A band-filling lower bound for the infinite-U Hubbard model on the honeycomb lattice at n = 1/3

Spin-½ electrons move on an infinite two-dimensional lattice with sites A and B in each cell, and the operators c are projected so that no site is doubly occupied. Each cell's bonds, with the far end's cell offset in brackets, are A–B, B–A(1,0), B–A(0,1). Each site has three bonds.

  H = −Σ_bonds t T_ij,

with T_ij = Σ_σ (c†_iσ c_jσ + h.c.) and n_i = n_i↑ + n_i↓. Here t = 1. There are n = 1/3 electrons per site, or 2/3 per cell, and e is the ground-state energy per site. How well does Pauli's principle for the projected operators bound e?

Bounds are rounded outwards (lower ones down, upper ones up), and a tiny safety margin can shift even round values. Gaps and percentages come from the printed numbers.

All sites are equivalent, so a ground state averaged over lattice symmetries and spin rotations has ⟨n_iσ⟩ = 1/6. The projected operators obey {c_iσ, c†_jσ} = δ_ij (1 − n_i,−σ), so a level ε of the hopping matrix holds at most 5/6 of an electron of each spin. For any μ,
  e ≥ (1/3)μ + 2 avg f(ε), with f = min(0, τ) and τ = (5/6)(ε − μ),
where avg is the mean over the levels.

At wave vector k the levels solve ε² − 3 − 2 cos k₁ − 2 cos k₂ − 2 cos(k₁ − k₂) = 0. Let w sum the products of t over the walks of j steps from A to each site. By j:
    1: 1 on B(−1,0), B(0,−1), B. Σw² = 3.
    2: 3 on A; 1 on A(−1,0), A(−1,1), A(0,−1), A(0,1), A(1,−1), A(1,0). Σw² = 15.
    3: 5 on B(−1,0), B(0,−1), B; 2 on B(−1,−1), B(−1,1), B(1,−1); 1 on B(−2,0), B(−2,1), B(0,−2), B(0,1), B(1,−2), B(1,0). Σw² = 93.
    4: 15 on A; 8 on A(−1,0), A(−1,1), A(0,−1), A(0,1), A(1,−1), A(1,0); 2 on A(−2,1), A(−1,−1), A(−1,2), A(1,−2), A(1,1), A(2,−1); 1 on A(−2,0), A(−2,2), A(0,−2), A(0,2), A(2,−2), A(2,0). Σw² = 639.
    5: 31 on 3 sites; 18 on 3 sites; 11 on 6 sites; 3 on 6 sites; 2 on 3 sites; 1 on 6 sites. Σw² = 4653.
    6: 93 on A; 60 on 6 sites; 24 on 6 sites; 15 on 6 sites; 3 on 12 sites; 1 on 6 sites. Σw² = 35169.
The moment M_j = avg ε^j is (−1)^j w at the start, and M_2j = Σw². So M_2 = 3, M_4 = 15, M_6 = 93 and M_8 = 639, and odd ones vanish.

A site's |t| add up to 3, so x = ε/3 lies in [−1, 1], and any polynomial p(x) ≤ f there gives a bound. It suffices that p ≤ 0 and p ≤ τ, which exact root isolation confirms. The mean of x^j is M_j/3^j.
  μ = −3: τ = (5/6)ε + 2.5, p = −0.001, and −1 + 2(−0.001) gives e ≥ −1.0020.
  μ = −1.8: τ = (5/6)ε + 1.5, p = −0.577x⁴ + 0.602x³ − 0.015x² − 0.074x − 0.009, and −0.6 + 2(−0.009 − 0.015 × 1/3 − 0.577 × 5/27) gives e ≥ −0.8418.
  μ = −2: τ = (5/6)ε + 5/3, p = −0.253x⁶ + 0.58x⁵ − 0.359x⁴ − 0.037x³ + 0.077x² − 0.004x − 0.005, and −2/3 + 2(−0.005 + 0.077 × 1/3 − 0.359 × 5/27 − 0.253 × 31/243) gives e ≥ −0.8229.
For the last, with each entry rounded from its exact value:
ε | τ | f | p
−3 | −0.833 | −0.833 | −1.079
−2.25 | −0.208 | −0.208 | −0.239
−1.5 | 0.417 | 0 | −0.024
−0.75 | 1.042 | 0 | −0.001
0 | 1.667 | 0 | −0.005
0.75 | 2.292 | 0 | −0.003
1.5 | 2.917 | 0 | −0.001
2.25 | 3.542 | 0 | −0.001
3 | 4.167 | 0 | −0.001

Upper bounds come from trial states. Uncorrelated sites, filled at random, have energy 0. A Fermi sea with one fixed spin direction on each site (a net spin of 0.17 per site) gives e ≤ −0.6536. Separate strips holding 11/12 of the bonds, in matrix-product states of bond dimension 50, give e ≤ −0.6270. A gap is the distance from a lower bound to −0.6536, relative to the energy 0.6536 gained over the uncorrelated sites.

Higher degrees use longer walks:
highest degree allowed | μ | lower bound | gap | seconds
2 | −3 | −1.0020 | 53% | 0.2
4 | −1.8 | −0.8418 | 29% | 0.1
6 | −2 | −0.8229 | 26% | 0.2
8 | −1.82 | −0.8012 | 23% | 0.2
12 | −1.79 | −0.7913 | 21% | 0.2
16 | −1.72 | −0.7871 | 20% | 0.3
24 | −1.74 | −0.7820 | 20% | 0.6

Without the projection, the degree-24 bound on the free band is −0.8164, a gap of 25%. The table's last row closes 21% of that.

Anderson's bound instead spreads one cell of H − μN over equivalent terms of an operator h on the sites A01 B01 A02 B10 A11 B11, numbered from 1, and takes its lowest level over all particle numbers. Sites are named by position, so B10 is site B of cell (1,0). The best weights, at μ = −1.11, round to
  h = −1.89(T_12 + T_23 + T_45 + T_56)/4 − 1.11 T_25 + 0.3(n_1 + n_3 + n_4 + n_6)/4 + 1.92(n_2 + n_5)/2.
With 0, 1, 2, … electrons the lowest levels are about 0.00, −0.72, −0.918, −0.85, −0.72, −0.05, 2.22. The proved minimum gives e ≥ [−0.9183 − 1.11 × 2/3]/2 ≥ −0.8292.
Below, n varies, and new upper bounds are from mean-field states.
n | no projection | degree 24 | cluster | upper bound
1/8 | −0.3492 | −0.3473 | −0.3751 | −0.3211
1/4 | −0.6457 | −0.6311 | −0.6751 | −0.5465
1/3 | −0.8164 | −0.7820 | −0.8292 | −0.6536
1/2 | −1.0993 | −0.9868 | −0.9125 | −0.7872
3/4 | −1.4048 | −0.9077 | −0.6751 | −0.5465
7/8 | −1.5144 | −0.5700 | −0.3751 | −0.3211
The cluster beats the degree-24 bound at n = 1/2, 3/4 and 7/8.

Result: −0.7820 ≤ e ≤ −0.6536, a gap of 20%. The lower bound comes from band filling at degree 24, by a separate certificate that is not shown.